Choosing moments to bound the energy of a C₉H₉ radical with one triangle in the Hubbard model

The molecule is C₉H₉, with the SMILES [CH2]C=CC=CC=C1C=C1. Its nine carbons, numbered in that order, have one π orbital each, and the nine bonds are 1–2–…–9 and 7–9. The Hamiltonian is H = −t Σ hᵢⱼ + U Σ nᵢ↑nᵢ↓, where hᵢⱼ = Σσ (c†ᵢσ cⱼσ + h.c.) hops along a bond. Here t = 1 and U = 6, so energies are in units of t.

E₀ is the lowest energy of this finite lattice model with nine π electrons. Which of 10 families of constraints raise a lower bound on it most cheaply?

Bounds are rounded outwards (lower ones down, upper ones up). Unless stated otherwise, gaps and percentages come from the printed numbers.

The Hückel levels are −2.236, −1.768, −1.226, −0.506, 0.275, 1 (twice), 1.563 and 1.897, so nine free electrons leave an open shell, with one in the orbital at 0.275, at a total of −11.20. With the interaction, the best determinant found gives E₀ ≤ −2.6248, and a Lanczos vector of spin 1/2 over 15,876 determinants gives E₀ ≤ −3.5606. Their difference, 0.9358, serves as the correlation energy.

A ground state chosen with total Sᶻ = ½ makes the matrix ⟨A†B⟩ positive semidefinite for A, B in any list of operators, and has ⟨A†(Σnᵢ − 9)⟩ = ⟨A†(Sᶻ − ½)⟩ = 0, so the least ⟨H⟩ under these conditions is a lower bound. The first list has 1, cᵢσ, nᵢ, nᵢ↑nᵢ↓, cᵢ↑cᵢ↓, the spins Sᵢ and their adjoints. Averaging over the symmetry (8↔9) leaves 398 unknown moments, and the bound is −10.8047. No state has the optimal moments found. They make atom 2 empty, single and double with probabilities p₀ = 0.000, p₁ = 1.000 and p₂ = 0.000, for which Cauchy–Schwarz limits √(⟨h₁₂⟩² + ⟨h₂₃⟩²) to √(8p₁)(√p₀ + √p₂) = 0.00, yet they have √(1.654² + 1.064²) = 1.97.

At atom 7 the equations of motion are
  [c₇↑, H] = −c₆↑ − c₈↑ − c₉↑ + 6n₇↓c₇↑,
  [n₇↓c₇↑, H] = 6n₇↓c₇↑ − (n₇↓c₆↑ − S⁻₇c₆↓ + c†₆↓c₇↑c₇↓) − (n₇↓c₈↑ − S⁻₇c₈↓ + c†₈↓c₇↑c₇↓) − (n₇↓c₉↑ − S⁻₇c₉↓ + c†₉↓c₇↑c₇↓).
They suggest some of these 10 candidates, each taken together with adjoints, spin-rotated images and i ↔ j:
- Hubbard operators: nᵢ↓cᵢ↑ on the 9 atoms
- bond hops: c†ᵢσ cⱼσ′ on the 9 bonds
- spin-dressed electrons: Sᶻᵢcⱼ↑ + S⁻ᵢcⱼ↓ on the 9 bonds
- charge-dressed electrons: nᵢcⱼ↑ on the 9 bonds
- assisted hops: Σσ (nᵢ,−σ − ½)c†ᵢσ cⱼσ on the 9 bonds
- spin-dressed Hubbard operators: Sᶻᵢ(nⱼ↓ − ½)cⱼ↑ + S⁻ᵢ(nⱼ↑ − ½)cⱼ↓ on the 9 bonds
- distant spin dressings: Sᶻᵢcₖ↑ + S⁻ᵢcₖ↓ on the 7 pairs i, k two bonds apart
- distant hops: c†ᵢσ cₖσ′ on the 7 pairs i, k two bonds apart
- two-site density matrices: ρ ⪰ 0 on the 9 bonds
- three-site density matrices: ρ ⪰ 0 on the 8 connected triples

Each round tries every candidate left. The table gives the share of the remaining gap that it closes, and in brackets the moments that it adds. Of those that close at least 2% and a third of the round's largest share, the best per added moment is kept. A row ends when its family is kept, and too large means over 3500 moments. Nothing tried in round 6 reaches 2%, so we stop there. Figures for sets whose bounds aren't printed use unrounded values.

candidate | round 1 | round 2 | round 3 | round 4 | round 5 | round 6
Hubbard operators | 86% (172) | 74% (126)
bond hops | 89% (690) | 77% (660) | 21% (660) | 14% (597) | 7% (597) | 0% (498)
spin-dressed electrons | <0.1% (443) | 34% (397) | 61% (580)
charge-dressed electrons | 72% (423) | 43% (377) | 16% (557) | 7% (865) | 19% (1184) | too large
assisted hops | 68% (549) | 54% (503) | 8% (497) | 0.3% (491) | <0.1% (452) | 0% (342)
spin-dressed Hubbard operators | <0.1% (476) | 13% (430) | 44% (580) | 59% (845)
distant spin dressings | 0% (315) | 22% (315) | 15% (427) | 39% (744) | 28% (975) | too large
distant hops | 2% (490) | 17% (490) | 1% (466) | 19% (414) | 1% (414) | 0% (396)
two-site density matrices | 55% (46)
three-site density matrices | 93% (1168) | 84% (1122) | 54% (1086) | 43% (914) | 41% (765)

round | added | moments | largest block | seconds for the kept set | E₀ ≥ | gap/correlation energy
1 | two-site density matrices | 444 | 23 | 0.5 | −6.8447 | 351%
2 | Hubbard operators | 570 | 23 | 0.6 | −4.4095 | 91%
3 | spin-dressed electrons | 1150 | 31 | 2.1 | −3.8916 | 35%
4 | spin-dressed Hubbard operators | 1995 | 46 | 6.1 | −3.6959 | 14%
5 | three-site density matrices | 2760 | 46 | 18 | −3.6406 | 8.5%

The spin-dressed electrons work together with the two-site density matrices: they raise the bound by under 0.001 in round 1, but by 1.112 in round 2. Once the Hubbard operators are in, the gain from three-site density matrices falls from 2.761 to 0.456. Leaving one family out of the final set multiplies its gap by 1.00 (two-site density matrices), 2.9 (Hubbard operators), 2.4 (spin-dressed electrons), 2.4 (spin-dressed Hubbard operators) and 1.69 (three-site density matrices).

Here are some uncertified moments of the optima found, beside the symmetry-averaged trial state's. Some spin correlations are left out.

moment | round 1 | round 2 | round 5 | trial state
⟨n₂⟩ | 1.001 | 1.002 | 1.000 | 1.000
⟨n₃⟩ | 1.000 | 1.004 | 1.001 | 1.000
⟨n₄⟩ | 1.003 | 1.006 | 1.001 | 1.001
⟨n₅⟩ | 1.000 | 1.002 | 1.003 | 1.002
⟨n₆⟩ | 1.001 | 1.000 | 1.011 | 1.013
⟨n₇⟩ | 0.999 | 0.990 | 1.014 | 1.024
⟨n₁↑n₁↓⟩ | 0.061 | 0.034 | 0.037 | 0.038
⟨n₂↑n₂↓⟩ | 0.061 | 0.065 | 0.061 | 0.059
⟨n₃↑n₃↓⟩ | 0.061 | 0.062 | 0.060 | 0.055
⟨n₄↑n₄↓⟩ | 0.063 | 0.063 | 0.062 | 0.060
⟨n₅↑n₅↓⟩ | 0.062 | 0.060 | 0.062 | 0.057
⟨n₆↑n₆↓⟩ | 0.062 | 0.067 | 0.071 | 0.070
⟨n₇↑n₇↓⟩ | 0.061 | 0.066 | 0.073 | 0.072
⟨h₁₂⟩ | 1.188 | 0.941 | 0.913 | 0.953
⟨h₂₃⟩ | 1.306 | 0.893 | 0.730 | 0.659
⟨h₃₄⟩ | 1.300 | 0.863 | 0.824 | 0.790
⟨h₄₅⟩ | 1.293 | 0.887 | 0.824 | 0.792
⟨h₅₆⟩ | 1.284 | 0.849 | 0.752 | 0.663
⟨h₆₇⟩ | 1.306 | 0.969 | 0.931 | 0.962
⟨h₇₈⟩ | 0.852 | 0.649 | 0.420 | 0.317
⟨S₁·S₂⟩ | – | – | −0.500 | −0.539
⟨S₂·S₃⟩ | – | – | −0.336 | −0.285
⟨S₃·S₄⟩ | – | – | −0.408 | −0.389
⟨S₄·S₅⟩ | – | – | −0.403 | −0.390
⟨S₅·S₆⟩ | – | – | −0.338 | −0.282
⟨S₆·S₇⟩ | – | – | −0.469 | −0.508

With the multipliers checked in interval arithmetic, the families kept give −3.6406 ≤ E₀ ≤ −3.5606. For other values of U, here is the bracket with the first list and Hubbard operators, and the share of it that one more family closes.

U | 1 | 2 | 4 | 8 | 16
E₀ ≤ | −9.081 | −7.307 | −4.892 | −2.769 | −1.439
E₀ ≥ | −9.212 | −7.747 | −5.809 | −3.693 | −2.029
bond hops | 28% | 37% | 33% | 25% | 22%
spin-dressed electrons | 63% | 67% | 66% | 66% | 68%
charge-dressed electrons | 45% | 30% | 22% | 16% | 10%
assisted hops | 1% | 7% | 15% | 20% | 21%
spin-dressed Hubbard operators | 15% | 16% | 25% | 48% | 67%
distant spin dressings | 27% | 22% | 16% | 12% | 5%
distant hops | 0% | 0% | 0% | 0% | 0%
two-site density matrices | 8% | 13% | 14% | 15% | 14%
three-site density matrices | 54% | 57% | 56% | 65% | 73%